Handy–Bessis bounds for the well x⁸ − 2x⁷ + 3x⁴

A particle on the whole line has H = ½p² + V, with V = x⁸ − 2x⁷ + 3x⁴ and ħ = m = 1. Bound the lowest level, E₀.

Bounds, including derived ones, are rounded outwards (lower ones down, upper ones up). Widths come from the printed numbers.

The lowest state has no node, so μₜ = ∫xᵗψ dx are the moments of a positive measure. For a test function h, (H − E)h = R with
  R = −0.5h″ + (x⁸ − 2x⁷ + 3x⁴ − E)h.
At E = E₀, ∫Rψ dx = 0. Taking h = xᵗ gives
  μₜ₊₈ − 2μₜ₊₇ + 3μₜ₊₄ − Eμₜ − 0.5t(t − 1)μₜ₋₂ = 0
With μ₀ = 1, in terms of E, μ₁, μ₂, μ₃, μ₄, μ₅, μ₆ and μ₇,
  μ₈ = E − 3μ₄ + 2μ₇
  μ₉ = 2E + Eμ₁ − 6μ₄ − 3μ₅ + 4μ₇
  μ₁₀ = 1 + 4E + 2Eμ₁ + Eμ₂ − 12μ₄ − 6μ₅ − 3μ₆ + 8μ₇
  μ₁₁ = 2 + 8E + 3μ₁ + 4Eμ₁ + 2Eμ₂ + Eμ₃ − 24μ₄ − 12μ₅ − 6μ₆ + 13μ₇

Their Hankel matrix must be positive. For instance,
  μ₆μ₈ − μ₇² = Eμ₆ − 3μ₄μ₆ + 2μ₆μ₇ − μ₇² ≥ 0
  μ₈μ₁₀ − μ₉² = E − 2E²μ₁ + E²μ₂ − 3μ₄ + 6Eμ₅ − 3Eμ₆ + 2μ₇ − E²μ₁² + 6Eμ₁μ₄ + 6Eμ₁μ₅ − 4Eμ₁μ₇ − 3Eμ₂μ₄ + 2Eμ₂μ₇ − 18μ₄μ₅ + 9μ₄μ₆ − 9μ₅² + 12μ₅μ₇ − 6μ₆μ₇ ≥ 0
Where that fails, some h has R > 0, which the integral above forbids at E₀. At E = 0.7,
  h = x⁴ − 4x² + 0.5x + 5.2
  h″ = 12x² − 8
  R = x¹² − 2x¹¹ − 4x¹⁰ + 8.5x⁹ + 7.2x⁸ − 10.4x⁷ − 12x⁶ + 1.5x⁵ + 14.9x⁴ − 3.2x² − 0.35x + 0.36
R is positive, with minimum 0.044 at x ≈ 0.384. As h > 0 too, the local energy E + R/h exceeds E, and E₀ > 0.7 (Barta).
At E = 1.14,
  h = x⁶ − 8x⁴ + 1.2x³ + 22x² − 3.3x − 19.6
  h″ = 30x⁴ − 96x² + 7.2x + 44
  R = x¹⁴ − 2x¹³ − 8x¹² + 17.2x¹¹ + 22.6x¹⁰ − 47.3x⁹ − 37x⁸ + 42.8x⁷ + 64.86x⁶ − 9.9x⁵ − 64.68x⁴ − 1.368x³ + 22.92x² + 0.162x + 0.344
R is positive, with minimum 0.34 at x ≈ −0.00353. Here h changes sign at x ≈ −1.17 and 1.51. Kept only where h < 0, so that hR < 0, the test function is a trial state of energy below E, so E₀ < 1.14.
The table has the best bounds found as more moments are used, each with an exactly checked h. Diagonalization guides the search for E. The interval's width is relative to the first excitation energy, E₁ − E₀ ≈ 2.47.

moments up to | matrix size | E₀ | width | seconds
x⁸ | 5 | ≥ −0.1 | — | 0.02
x¹⁰ | 6 | ≥ −0.1 | — | 0.03
x¹² | 7 | ≥ 0.79 | — | 0.03
x¹⁴ | 8 | [0.82, 1.10] | 0.11 | 0.05
x¹⁶ | 9 | [0.86, 1.09] | 0.093 | 0.05
x²⁰ | 11 | [0.959, 0.987] | 0.011 | 0.09
x²⁴ | 13 | [0.9690, 0.9752] | 0.0025 | 0.1
x²⁸ | 15 | [0.97335, 0.97374] | 1.6×10⁻⁴ | 0.2
x³² | 17 | [0.97345, 0.973563] | 4.6×10⁻⁵ | 0.2
x⁴⁰ | 21 | [0.9735331, 0.9735350] | 7.7×10⁻⁷ | 0.4

Any positive factor may multiply both the measure and the test function, which changes the recursion. With moments up to x¹⁴, and factors scaled to the diagonalized state's size:

factor | E₀ | width
exp(−0.5x²) | [0.87, 1.16] | 0.12
exp(−x²) | [0.91, 1.08] | 0.069
exp(−3x²) | [−1.8, 1.20] | 1.2
exp(−0.4x⁴) | [0.82, 1.03] | 0.085
exp(−x⁴) | ≤ 1.19 | —
exp(−3x⁴) | ≤ 1.46 | —

With the factor exp(−x²),
  R = −0.5h″ + 2xh′ + (x⁸ − 2x⁷ + 3x⁴ − 2x² + 1 − E)h
  μₜ₊₈ − 2μₜ₊₇ + 3μₜ₊₄ − 2μₜ₊₂ + [(2t + 1) − E]μₜ − 0.5t(t − 1)μₜ₋₂ = 0
At E = 0.9,
  h = x⁶ − 3x⁴ + 1.2x³ + 0.8x² + 1.3x + 9
  h′ = 6x⁵ − 12x³ + 3.6x² + 1.6x + 1.3
  h″ = 30x⁴ − 36x² + 7.2x + 1.6
  R = x¹⁴ − 2x¹³ − 3x¹² + 7.2x¹¹ + 1.4x¹⁰ − 0.3x⁹ − 4.6x⁸ − 14.4x⁷ + 20.5x⁶ + 1.5x⁵ − 13.9x⁴ + 4.72x³ + 3.28x² − 0.87x + 0.1
R is positive, with minimum 0.048 at x ≈ 0.116. Also h > 0, so E₀ > 0.9.
At E = 1.01,
  h = x⁸ + x⁷ − 10x⁶ − 2x⁵ + 38x⁴ − 14x³ + 0.5x² − 19.8x − 108.6
  h′ = 8x⁷ + 7x⁶ − 60x⁵ − 10x⁴ + 152x³ − 42x² + x − 19.8
  h″ = 56x⁶ + 42x⁵ − 300x⁴ − 40x³ + 456x² − 84x + 1
  R = x¹⁶ − x¹⁵ − 12x¹⁴ + 18x¹³ + 45x¹² − 87x¹¹ − 3.5x¹⁰ − 28.8x⁹ + 80.99x⁸ + 193.19x⁷ − 222.4x⁶ − 72.38x⁵ + 126.82x⁴ − 24.26x³ − 8.805x² + 2.598x + 0.586
R is positive, with minimum 0.11 at x ≈ −0.186. Here h changes sign at x ≈ −1.22 and 1.92, so E₀ < 1.01.

moments up to | E₀ with this factor | width | seconds
x⁸ | ≥ 0.62 | — | 0.02
x¹⁰ | [0.68, 1.39] | 0.29 | 0.03
x¹² | [0.68, 1.09] | 0.17 | 0.03
x¹⁴ | [0.91, 1.08] | 0.069 | 0.04
x¹⁶ | [0.956, 0.999] | 0.017 | 0.07
x²⁰ | [0.967, 0.9751] | 0.0033 | 0.09
x²⁴ | [0.97320, 0.9745] | 5.3×10⁻⁴ | 0.1
x²⁸ | [0.97342, 0.973585] | 6.7×10⁻⁵ | 0.2
x³² | [0.973526, 0.973554] | 1.1×10⁻⁵ | 0.2
x⁴⁰ | [0.97353396, 0.97353464] | 2.8×10⁻⁷ | 0.4

Let E* be the lowest level for V = x⁸ − x⁷ + 3x⁴. With test functions exp(−x²) h,
  R = −0.5h″ + 2xh′ + (x⁸ − x⁷ + 3x⁴ − 2x² + 1 − E)h
  μₜ₊₈ − μₜ₊₇ + 3μₜ₊₄ − 2μₜ₊₂ + [(2t + 1) − E]μₜ − 0.5t(t − 1)μₜ₋₂ = 0
  μ₈ = −1 + E + 2μ₂ − 3μ₄ + μ₇
  μ₉ = −1 + E − 3μ₁ + Eμ₁ + 2μ₂ + 2μ₃ − 3μ₄ − 3μ₅ + μ₇
  μ₁₀ = E − 3μ₁ + Eμ₁ − 3μ₂ + Eμ₂ + 2μ₃ − μ₄ − 3μ₅ − 3μ₆ + μ₇
At E = 0.97,
  h = x⁶ − 0.2x⁵ − 4x⁴ + 0.5x³ + 0.2x² + 0.4x + 11
  h′ = 6x⁵ − x⁴ − 16x³ + 1.5x² + 0.4x + 0.4
  h″ = 30x⁴ − 4x³ − 48x² + 3x + 0.4
  R = x¹⁴ − 1.2x¹³ − 3.8x¹² + 4.5x¹¹ + 2.7x¹⁰ − 0.4x⁹ − 3.4x⁸ − 9.1x⁷ + 20.63x⁶ − 1.806x⁵ − 14.52x⁴ + 4.215x³ + 2.806x² − 0.688x + 0.13
R is positive, with minimum 0.059 at x ≈ −0.603. Also h > 0, so E* > 0.97.
At E = 1.16,
  h = x⁴ − 0.2x³ + 0.5x² − 0.3x − 3.4
  h′ = 4x³ − 0.6x² + x − 0.3
  h″ = 12x² − 1.2x + 1
  R = x¹² − 1.2x¹¹ + 0.7x¹⁰ − 0.8x⁹ − 0.1x⁸ + 2.8x⁷ − 0.5x⁶ − 0.5x⁵ − 3.36x⁴ − 0.568x³ + 2.72x² + 0.048x + 0.044
R is positive, with minimum 0.044 at x ≈ −0.00880. Here h changes sign at x ≈ −1.19 and 1.36, so E* < 1.16.
Moments up to x⁴⁰ put E* in [1.02212076, 1.02212102], and E* − E₀ in [0.04858612, 0.04858706].